A one-dimensional complex A₃B₃ with contact forces

The real line holds three bosons A of mass 1 and charge −1 and three bosons B of mass 1 and charge 1. H = Σpᵢ²/2mᵢ + Σgᵢⱼδ(xᵢ − xⱼ) over 15 pairs (ħ = 1), with the charges' products g(AA) = 1, g(AB) = −1 and g(BB) = 1. Is A₃B₃ stable, and where is the bottom E of its spectrum?

Decimal bounds, including those on the margin of stability, are rounded outwards (lower ones down, upper ones up). Percentages come from the printed bounds.

A pair of reduced mass μ has the cusp exp(−κ|x|), with κ = −μg: κ(AA) = −1 × 1/2 = −1/2, κ(AB) = 1 × 1/2 = 1/2 and κ(BB) = −1 × 1/2 = −1/2. So AB is bound at −½ × 1/2 × 1 = −1/4.

Hall–Post: the internal kinetic energy is the sum of the pairs' relative ones with weights (mᵢ + mⱼ)/6, and each weight divides that pair's energy. Dropping the AA and BB repulsion leaves E ≥ −9 × (1/4)/(1/3) = −27/4 = −6.7500.

Barta: E is at least the least Hψ/ψ of any positive ψ. The product ψ of the 15 cusps cancels every δ, and decays in each gap at the rate a = Σκ of the pairs spanning it. With vᵢ = −∂ᵢ ln ψ/mᵢ, the ten orderings up to reflection have
ordering | a | v | Hψ/ψ = −Σ½mv²
AAABBB | 1/2, 2, 9/2, 2, 1/2 | −1/2, −3/2, −5/2, 5/2, 3/2, 1/2 | −35/4
AABABB | 1/2, 2, 1/2, 2, 1/2 | −1/2, −3/2, 3/2, −3/2, 3/2, 1/2 | −19/4
AABBAB | 1/2, 2, 1/2, 0, 1/2 | −1/2, −3/2, 3/2, 1/2, −1/2, 1/2 | −11/4
AABBBA | 1/2, 2, 1/2, 0, 1/2 | −1/2, −3/2, 3/2, 1/2, −1/2, 1/2 | −11/4
ABAABB | 1/2, 0, 1/2, 2, 1/2 | −1/2, 1/2, −1/2, −3/2, 3/2, 1/2 | −11/4
ABABAB | 1/2, 0, 1/2, 0, 1/2 | −1/2, 1/2, −1/2, 1/2, −1/2, 1/2 | −3/4
ABABBA | 1/2, 0, 1/2, 0, 1/2 | −1/2, 1/2, −1/2, 1/2, −1/2, 1/2 | −3/4
ABBAAB | 1/2, 0, 1/2, 0, 1/2 | −1/2, 1/2, −1/2, 1/2, −1/2, 1/2 | −3/4
BAAABB | 1/2, 0, 1/2, 2, 1/2 | −1/2, 1/2, −1/2, −3/2, 3/2, 1/2 | −11/4
BAABAB | 1/2, 0, 1/2, 0, 1/2 | −1/2, 1/2, −1/2, 1/2, −1/2, 1/2 | −3/4
The least value, in AAABBB, proves E ≥ −35/4 = −8.7500. The rate between AB and A₂B₂ is 0, so ψ is not normalizable and is no trial state.

The v need not be a gradient. Squaring ∂ᵢ + mᵢvᵢ proves E ≥ −max Σ½mv² whenever the separation speeds of two neighbours, before and after their exchange, add up to at least −2g: −2 for AA, 2 for AB and −2 for BB. The optimum rounds to this, with v reversed and negated in mirror images.
ordering | v | Σ½mv²
AAABBB | 0, −0.2, −1.2, 1.19, 0.19, −0.01 | 1.46615
AABABB | −0.18, −1.18, 0.2, −0.19, 1.19, 0.19 | 1.47655
AABBAB | −0.22, −1.22, 0.64, −0.36, 0.26, 0.9 | 1.4768
AABBBA | −0.01, −1.01, 1, 0, −0.68, 0.68 | 1.4725
ABAABB | −0.9, −0.26, 0.36, −0.64, 1.22, 0.22 | 1.4768
ABABAB | −1.12, −0.4, −0.26, 0.25, 0.39, 1.11 | 1.46435
ABABBA | −1.06, −0.23, −0.24, 0.76, −0.24, 1.04 | 1.47545
ABBAAB | −0.92, 0.25, −0.75, 0.74, −0.26, 0.91 | 1.45735
BAAABB | −0.68, 0.68, 0, −1, 1.01, 0.01 | 1.4725
BAABAB | −1.04, 0.24, −0.76, 0.24, 0.23, 1.06 | 1.47545
In BAAABB, for instance, BA has 1.36 + 0.64 = 2 with ABAABB, AA has 2 × (−0.68) = −1.36, AA has 2 × (−1) = −2, AB has 2.01 − 0.01 = 2 with BAABAB and BB has 2 × (−1) = −2. Hence E ≥ −1.4768.

For an upper bound, let the rate in a gap depend freely on the two groups that it separates: a = 0.78 for A–A₂B₃, 0.78 for B–A₃B₂, 1.9 for A₂–AB₃, 0.66 for AB–A₂B₂, 1.9 for B₂–A₃B, 3.5 for A₃–B₃ and 1.1 for A₂B–AB₂.
ordering | probability, rounded to sum to 1 | v | Σ½mv² | contacts Σga
AAABBB | 0.0069 | −0.78, −1.12, −1.6, 1.6, 1.12, 0.78 | 4.423 | 0.78 + 1.9 − 3.5 + 1.9 + 0.78 = 1.86
AABABB | 0.0218 | −0.78, −1.12, 0.8, −0.8, 1.12, 0.78 | 2.503 | 0.78 − 1.9 − 1.1 − 1.9 + 0.78 = −3.34
AABBAB | 0.0626 | −0.78, −1.12, 0.8, 0.44, −0.12, 0.78 | 1.660 | 0.78 − 1.9 + 1.1 − 0.66 − 0.78 = −1.46
AABBBA | 0.0626 | −0.78, −1.12, 0.8, 0.44, −0.12, 0.78 | 1.660 | 0.78 − 1.9 + 1.1 + 0.66 − 0.78 = −0.14
ABAABB | 0.0626 | −0.78, 0.12, −0.44, −0.8, 1.12, 0.78 | 1.660 | −0.78 − 0.66 + 1.1 − 1.9 + 0.78 = −1.46
ABABAB | 0.1803 | −0.78, 0.12, −0.44, 0.44, −0.12, 0.78 | 0.8164 | −0.78 − 0.66 − 1.1 − 0.66 − 0.78 = −3.98
ABABBA | 0.1802 | −0.78, 0.12, −0.44, 0.44, −0.12, 0.78 | 0.8164 | −0.78 − 0.66 − 1.1 + 0.66 − 0.78 = −2.66
ABBAAB | 0.1802 | −0.78, 0.12, −0.44, 0.44, −0.12, 0.78 | 0.8164 | −0.78 + 0.66 − 1.1 + 0.66 − 0.78 = −1.34
BAAABB | 0.0626 | −0.78, 0.12, −0.44, −0.8, 1.12, 0.78 | 1.660 | −0.78 + 0.66 + 1.1 − 1.9 + 0.78 = −0.14
BAABAB | 0.1802 | −0.78, 0.12, −0.44, 0.44, −0.12, 0.78 | 0.8164 | −0.78 + 0.66 − 1.1 − 0.66 − 0.78 = −2.66
The unrounded entries give E ≤ −1.0891, and sums of 3, 8 and 24 such functions, which lack in–out correlation between identical particles, give −1.0953, −1.1118 and −1.1202 (1.3 s).

Against E ≤ −1.1202, relative gaps are 503% for Hall–Post, 681% for Barta and 31% for the unrounded v, whose bound is −1.4713 (40 ms). Dropping the AA repulsion lowers that to −2.290. Dropping the BB repulsion lowers that to −2.290. Uncertified, the optimum's multipliers (and the trial state) give probability 0.114 (0.177) to ABBAAB, 0.091 (0.177) to ABABAB and 0.099 (0.173) to ABABBA, the trial state's three likeliest orderings, while ⟨δ⟩ is 0.09 (0.18) for AA, 0.39 (0.37) for AB and 0.09 (0.18) for BB.

The same bound on the fragments gives thresholds of at least −1.0527 for A + A₂B₃, at least −1.0527 for B + A₃B₂, at least −1.0371 for AB + A₂B₂, at least −0.8890 for A₂B + AB₂, at least −0.5736 for A₂ + AB₃, at least −0.5736 for B₂ + A₃B and 0 for A₃ + B₃. So A₃B₃ is stable, by at least 0.0675, or about 6.0% of |E|.